Building Bazley's bound for ¹A₁, ³A₁ and ³B₂ in HeH₄⁴⁺ (fan of three triangles, R = 2 bohr)

Two electrons move in the continuum around fixed nuclei: H(1), H(2), H(3) and H(4) follow each other at steps of 60° on a circle of radius R about He, where R = 2. In atomic units Ĥ = h₁ + h₂ + 1/r₁₂, with h = −∇²/2 − 2/r_He − 1/r_H(1) − 1/r_H(2) − 1/r_H(3) − 1/r_H(4). Energies omit the nuclear repulsion, 3·1/2 + 4·2/2 + 2·1/3.464 + 1/4 ≈ 6.327. The point group is C2v, with He at (0, 0, −0.58), H(1) at (0, 2.00, −0.58) and H(2) at (0, 1.00, 1.15) and the others placed by symmetry. In each of the sectors ¹A₁ (totally symmetric), ³A₁ and ³B₂ (transforming like y), the levels are E₀ ≤ E₁ ≤ …, with each multiplet counted once. Which configurations carry the lower bound on E₀?

Bounds are rounded outwards (lower ones down, upper ones up). Gaps and percentages come from the printed numbers.

The states of h below −0.84 are counted by the eigenvalues above 1 of its Birman–Schwinger kernel. Expanding that in 1925 Sturmians, with a bound on the rest, shows that eigenvalue number 29 is at most 0.976, so there are only 28: 12×a₁ + 7×b₂ + 6×b₁ + 3×a₂. Gaussian orbitals |i⟩ approximate those, and b₁ + 2×a₁ + 2×b₂ more, marked °, allow for correlation. Bounds on their residuals prove h ≥ Σ eᵢ|i⟩⟨i| − 0.84(1 − P), where P projects on all 33. These are the main ones used below, with their radius about the centre of charge, their mean inverse distance from each kind of centre (which shows where they sit) and their e:

orbital | √⟨r²⟩ | ⟨1/r_He⟩ | ⟨1/r_H(1)⟩ | ⟨1/r_H(2)⟩ | e
1a₁ | 1.00 | 1.94 | 0.50 | 0.53 | −4.035
2a₁ | 1.66 | 0.76 | 0.42 | 0.87 | −2.769
1b₂ | 1.86 | 0.62 | 0.64 | 0.61 | −2.703
3a₁ | 2.24 | 0.61 | 0.74 | 0.43 | −2.260
2b₂ | 2.2 | 0.49 | 0.53 | 0.73 | −2.004
4a₁ | 2.4 | 0.59 | 0.42 | 0.44 | −1.752
5a₁ | 2.5 | 0.55 | 0.36 | 0.45 | −1.548
3b₂ | 2.9 | 0.51 | 0.47 | 0.40 | −1.492
6a₁ | 3.1 | 0.42 | 0.33 | 0.42 | −1.437
7b₂ | 4.9 | 0.30 | 0.29 | 0.26 | −0.903
13a₁° | 3.0 | 0.89 | 0.41 | 0.52 | −0.576
14a₁° | 2.7 | 1.67 | 0.46 | 0.55 | −0.332

Without repulsion a configuration has its bare energy, the sum of its e. A state with an electron outside P is only known to lie above −4.035 − 0.84 = −4.875, a ceiling on every bound from these orbitals. Bazley's projection restores part of the repulsion: by Cauchy–Schwarz, 1/r₁₂ is at least the operator that is (Q r₁₂ Q)⁻¹ on a set Q of configurations and 0 elsewhere, so that replacement lowers every level. A bound is set either by an eigenvalue of the matrix inside Q or by something left outside. Q starts from the lowest configuration. Each later step adds the lowest one outside if that holds the bound down, and otherwise the one that gains most at that step. The first few give a certificate: with their bare energies D on a diagonal and a rounded matrix M ≥ Q r₁₂ Q, completing squares in D + M⁻¹ − x leaves as many negative ones as there are eigenvalues below x. That is done with the exact M⁻¹ and shown rounded, without terms under 0.0005, and rounding M and x can leave it a little below the table's row for the same configurations. The conclusions use each table's last row, and not these short certificates.

¹A₁ has 14·15/2 (a₁⊗a₁) + 9·10/2 (b₂⊗b₂) + 7·8/2 (b₁⊗b₁) + 3·4/2 (a₂⊗a₂) = 184 configurations. From above, 256 correlated Gaussians give −7.0156, which leaves 1.0544 to recover from bare (1a₁)².

added to Q | its bare energy | bound set by | E₀ ≥ | recovered
(1a₁)² | −4.035 − 4.035 = −8.070 | Q's matrix | −7.187 | 83.7%
1a₁ 2a₁ | −4.035 − 2.769 = −6.804 | Q's matrix | −7.172 | 85.2%
1a₁ 3a₁ | −4.035 − 2.260 = −6.295 | Q's matrix | −7.158 | 86.5%
1a₁ 14a₁° | −4.035 − 0.332 = −4.367 | Q's matrix | −7.152 | 87.1%
1a₁ 4a₁ | −4.035 − 1.752 = −5.787 | Q's matrix | −7.147 | 87.5%
1a₁ 5a₁ | −4.035 − 1.548 = −5.583 | Q's matrix | −7.142 | 88.0%
(2a₁)² | −2.769 − 2.769 = −5.538 | Q's matrix | −7.138 | 88.4%
all 184 |  | Q's matrix | −7.082 | 93.7%

For the first three, with x = −7.159:

rows of M | rows of M⁻¹, to four decimals | diagonal of D + M⁻¹ − x
1.133  −0.298  −0.246 | 0.9442  0.1497  0.1022 | 0.0332
−0.298  1.837  0.062 | 0.1497  0.5686  0.0007 | 0.9236
−0.246  0.062  2.182 | 0.1022  0.0007  0.4698 | 1.3338

The quadratic form is about 1.334(v₃ + 0.077v₁ + 0.001v₂)² + 0.924(v₂ + 0.162v₁)² + 0.0011v₁². Outside Q nothing is below 1a₁ 4a₁ at −5.787, so E₀ ≥ −7.159, against the table's −7.158.

³A₁ has 14·13/2 (a₁⊗a₁) + 9·8/2 (b₂⊗b₂) + 7·6/2 (b₁⊗b₁) + 3·2/2 (a₂⊗a₂) = 151 configurations. From above, 256 correlated Gaussians give −6.2734, which leaves 0.5306 to recover from bare 1a₁ 2a₁.

added to Q | its bare energy | bound set by | E₀ ≥ | recovered
1a₁ 2a₁ | −4.035 − 2.769 = −6.804 | Q's matrix | −6.323 | 90.7%
1a₁ 6a₁ | −4.035 − 1.437 = −5.472 | Q's matrix | −6.318 | 91.6%
2a₁ 4a₁ | −2.769 − 1.752 = −4.521 | Q's matrix | −6.312 | 92.7%
1a₁ 5a₁ | −4.035 − 1.548 = −5.583 | Q's matrix | −6.309 | 93.3%
1a₁ 4a₁ | −4.035 − 1.752 = −5.787 | Q's matrix | −6.307 | 93.7%
2a₁ 13a₁° | −2.769 − 0.576 = −3.345 | Q's matrix | −6.306 | 93.9%
2a₁ 3a₁ | −2.769 − 2.260 = −5.029 | Q's matrix | −6.304 | 94.2%
all 151 |  | Q's matrix | −6.288 | 97.2%

For the first three, with x = −6.315:

rows of M | rows of M⁻¹, to four decimals | diagonal of D + M⁻¹ − x
2.09  −0.33  −0.29 | 0.4927  0.0497  0.0458 | 0.0037
−0.33  3.17  0.11 | 0.0497  0.3209  −0.0070 | 1.1639
−0.29  0.11  3.00 | 0.0458  −0.0070  0.3380 | 2.1320

The quadratic form is about 2.132(v₃ + 0.021v₁ − 0.003v₂)² + 1.164(v₂ + 0.043v₁)² + 0.0006v₁². Outside Q nothing is below 1a₁ 3a₁ at −6.295, so E₀ ≥ −6.315, against the table's −6.312.

³B₂ has 14·9 (a₁⊗b₂) + 7·3 (b₁⊗a₂) = 147 configurations. From above, 256 correlated Gaussians give −6.2120, which leaves 0.5260 to recover from bare 1a₁ 1b₂.

added to Q | its bare energy | bound set by | E₀ ≥ | recovered
1a₁ 1b₂ | −4.035 − 2.703 = −6.738 | Q's matrix | −6.263 | 90.3%
1a₁ 3b₂ | −4.035 − 1.492 = −5.527 | Q's matrix | −6.253 | 92.2%
1b₂ 3a₁ | −2.703 − 2.260 = −4.963 | Q's matrix | −6.245 | 93.7%
3a₁ 3b₂ | −2.260 − 1.492 = −3.752 | Q's matrix | −6.243 | 94.1%
2a₁ 1b₂ | −2.769 − 2.703 = −5.472 | Q's matrix | −6.242 | 94.3%
1a₁ 7b₂ | −4.035 − 0.903 = −4.938 | Q's matrix | −6.240 | 94.7%
2a₁ 2b₂ | −2.769 − 2.004 = −4.773 | Q's matrix | −6.238 | 95.1%
all 147 |  | Q's matrix | −6.227 | 97.1%

For the first three, with x = −6.25:

rows of M | rows of M⁻¹, to four decimals | diagonal of D + M⁻¹ − x
2.12  −0.44  −0.36 | 0.4959  0.0734  0.0528 | 0.0079
−0.44  2.88  0.13 | 0.0734  0.3587  −0.0063 | 1.0817
−0.36  0.13  3.20 | 0.0528  −0.0063  0.3187 | 1.6057

The quadratic form is about 1.606(v₃ + 0.033v₁ − 0.004v₂)² + 1.082(v₂ + 0.068v₁)² + 0.0012v₁². Outside Q nothing is below 1a₁ 2b₂ at −6.039, so E₀ ≥ −6.25, against the table's −6.245.

Taking out of the full Q every configuration with an orbital of one symmetry lowers the bounds by:

orbitals | ¹A₁ | ³A₁ | ³B₂
a₁ | 0.988 (to bare (1a₁)²) | 0.516 (to bare 1a₁ 2a₁) | 0.511 (to bare 1a₁ 1b₂)
b₂ | 0.013 | 0.004 | 0.511 (to bare 1a₁ 1b₂)
b₁ | 0.010 | 0.002 | 0.001
a₂ | under 0.001 | under 0.001 | 0.001

The full bounds took 62 s. In the vector that attains each (uncertified), the slack comes from the projected repulsion and from replacing h by e. Those two parts reach from the unrounded bound up to that vector's own true energy, and so need not add up to the gap to the Gaussians' upper bound. That gap is also given relative to the ionization energy (the ion's ground energy, from a separate trial function, less this level's upper bound: −4.032 + 7.015 = 2.983 for ¹A₁, −4.032 + 6.273 = 2.241 for ³A₁, −4.032 + 6.212 = 2.180 for ³B₂).

sector | leading weights | true − projected repulsion | ⟨h₁ + h₂⟩ − bare | gap
¹A₁ | (1a₁)² 0.942, 1a₁ 2a₁ 0.038, 1a₁ 3a₁ 0.010 | 0.9716 − 0.8959 = 0.0757 | 0.0066 | 0.0664 (2.2%)
³A₁ | 1a₁ 2a₁ 0.989, 1a₁ 6a₁ 0.0027, 1a₁ 5a₁ 0.0022 | 0.5116 − 0.5011 = 0.0105 | 0.0059 | 0.0146 (0.65%)
³B₂ | 1a₁ 1b₂ 0.988, 1a₁ 3b₂ 0.0069, 1b₂ 3a₁ 0.0016 | 0.5061 − 0.4950 = 0.0111 | 0.0050 | 0.0150 (0.69%)